Stability against breakup of d d K⁻ μ⁻

Four point charges move in continuous three-dimensional space, with H = Σ pᵢ²/2mᵢ + Σᵢ<ⱼ qᵢqⱼ/rᵢⱼ and ħ = 1. Particles 1 to 4 are d, d, K⁻, μ⁻, with charges +1, +1, −1, −1 and masses 17.75, 17.75, 4.672, 1 in muon masses, so that energies are in muonic hartree. Only Coulomb forces act, and nothing decays. E is the bottom of the spectrum, at zero total momentum, with identical particles symmetric in space. Labels such as 13 name groups of particles. Is there a bound state, and by how much?

All bounds are rounded outwards (lower ones down, upper ones up), with T and the required −V rounded up. Percentages come from the printed numbers and, except the first trial function's, are rounded down.

By the HVZ theorem the continuum starts at the lowest breakup into two fragments. A trial energy proves binding only against lower bounds on those. A fragment with no attraction counts as 0, and a pair with attraction −g/r and ν = 1/mᵢ + 1/mⱼ has −g²/(2ν). Triples are bounded below by a verified local energy (Barta) or by their pairs. Upper bounds come from Gaussians or from their own breakups. Rounded outwards:
13 (d K⁻), 23: g = 1, ν = 1/17.75 + 1/4.672, energy [−1.84926, −1.84925]
14 (d μ⁻), 24: g = 1, ν = 1/17.75 + 1, energy [−0.47334, −0.47333]
123 (d d K⁻): [−1.99344, −1.98566], at least 7.3% below its pair 13
124 (d d μ⁻): [−0.53233, −0.53110], at least 12% below its pair 14
134 (d K⁻ μ⁻), 234: [−1.85212, −1.84925], not shown to be below its pair 13

The breakups, up to symmetry, are:
fragments | their charges | energy
13 + 24 | 0, 0 | [−2.32260, −2.32258]
123 + 4 | +1, −1 | [−1.99344, −1.98566]
134 + 2 | −1, +1 | [−1.85212, −1.84925]
124 + 3 | +1, −1 | [−0.53233, −0.53110]
12 + 34 | +2, −2 | 0
The lowest is 13 + 24.

A first trial function is exp(−Σ aᵢⱼrᵢⱼ²), with a₁₃ = a₂₃ = 1.6, a₁₄ = a₂₄ = 0.12 and the rest zero. Its kinetic energy is (3/2)Σaν ≈ (3/2)(2 × 1.6 × 0.2704 + 2 × 0.12 × 1.056) ≈ 1.678. Each ⟨1/r⟩ is √(8/(πΩ)), where Ω is the pair's resistance in a network of conductances aᵢⱼ: Ω₁₂ = 1.163, Ω₁₃ = Ω₂₃ = 0.6032, Ω₁₄ = Ω₂₄ = 4.457, Ω₃₄ = 4.479. The potential energy is 1.480 − 2 × 2.055 − 2 × 0.7559 + 0.7540 ≈ −3.388. The total, about −1.710, is 26% short of −2.32260.

Sums of such Gaussians, symmetrized and with every aᵢⱼ locally optimized as a random search adds terms, under a growing cap on their widths, give in ball arithmetic the upper bounds U. Margins are relative, and rounded down.
Gaussians | U | margin below −2.32260 | seconds
1 | −2.046 | −12.0% | 0.03
3 | −2.318 | −0.199% | 0.1
8 | −2.435 | 4.83% | 0.4
20 | −2.46279 | 6.03% | 1.4
60 | −2.46837 | 6.27% | 4.1
200 | −2.46877 | 6.29% | 18

U first passes −2.32260 with eight Gaussians. The system is bound, by at least 0.146. A separate splitting of H into triples gives E ≥ −2.7893, so the binding energy is at most 0.467.

In the last trial state (⟨1/r⟩ is rounded so as to raise the energy, and ⟨r⟩ is uncertified):
pairs | qᵢqⱼ | ⟨1/r⟩ | ⟨r⟩ | ⟨r⟩ of the pair alone
12 | +1 | 1.3626 | 0.897 | –
13, 23 | −1 | 2.6610 | 0.631 | 0.406
14, 24 | −1 | 0.88181 | 1.65 | 1.58
34 | +1 | 0.78570 | 1.74 | –
Its potential energy is thus V ≤ −4.9373, and its kinetic energy is found to be T ≤ 4.4005/m₁ + 4.4005/m₂ + 7.0500/m₃ + 0.46398/m₄. For other masses the same state, best dilated, gives E ≤ −V²/(4T). That proves binding if it's below each breakup whose fragments don't have opposite charges, since a 1/r tail binds any that do. For example:
change | T | E ≤ | those breakups ≥ | verdict
m₁ × 0.8 | 2.5308 | −2.4080 | −2.3164 (14 + 23) | bound
m₁ × 1.25 | 2.4193 | −2.5190 | −2.4031 (13 + 24) | bound
m₃ × 0.8 | 2.8461 | −2.1412 | −2.0171 (13 + 24) | bound
m₃ × 1.25 | 2.1671 | −2.8121 | −2.6705 (13 + 24) | bound
m₄ × 0.8 | 2.5848 | −2.3577 | −2.2321 (13 + 24) | bound
m₄ × 1.25 | 2.3761 | −2.5648 | −2.4332 (13 + 24) | bound
m₁ and m₂ × 0.8 | 2.5928 | −2.3504 | −2.2248 (13 + 24) | bound
m₁ and m₂ × 1.25 | 2.3697 | −2.5717 | −2.4082 (13 + 24) | bound
At the original masses it's enough that −V ≥ 4.7893 > √(4 × 2.4689 × 2.32260). The repulsions add up to at most 2.149 and can only raise thresholds, so they could all be 6.8% stronger.

Suppose that only one level of the trial state's symmetry lay below ρ = −2.32260, which isn't proved. With the state's variance of 0.105 and ρ − U ≥ 0.146, Temple's inequality would give E ≥ −2.468770 − 0.105/0.146 ≥ −3.188, no better than −2.7893. A further calculation, which weights the residual by the inverse kinetic energy (Lehmann and Goerisch), would give −2.469240. Without the hypothesis, this shows only that some level lies between that value and ρ.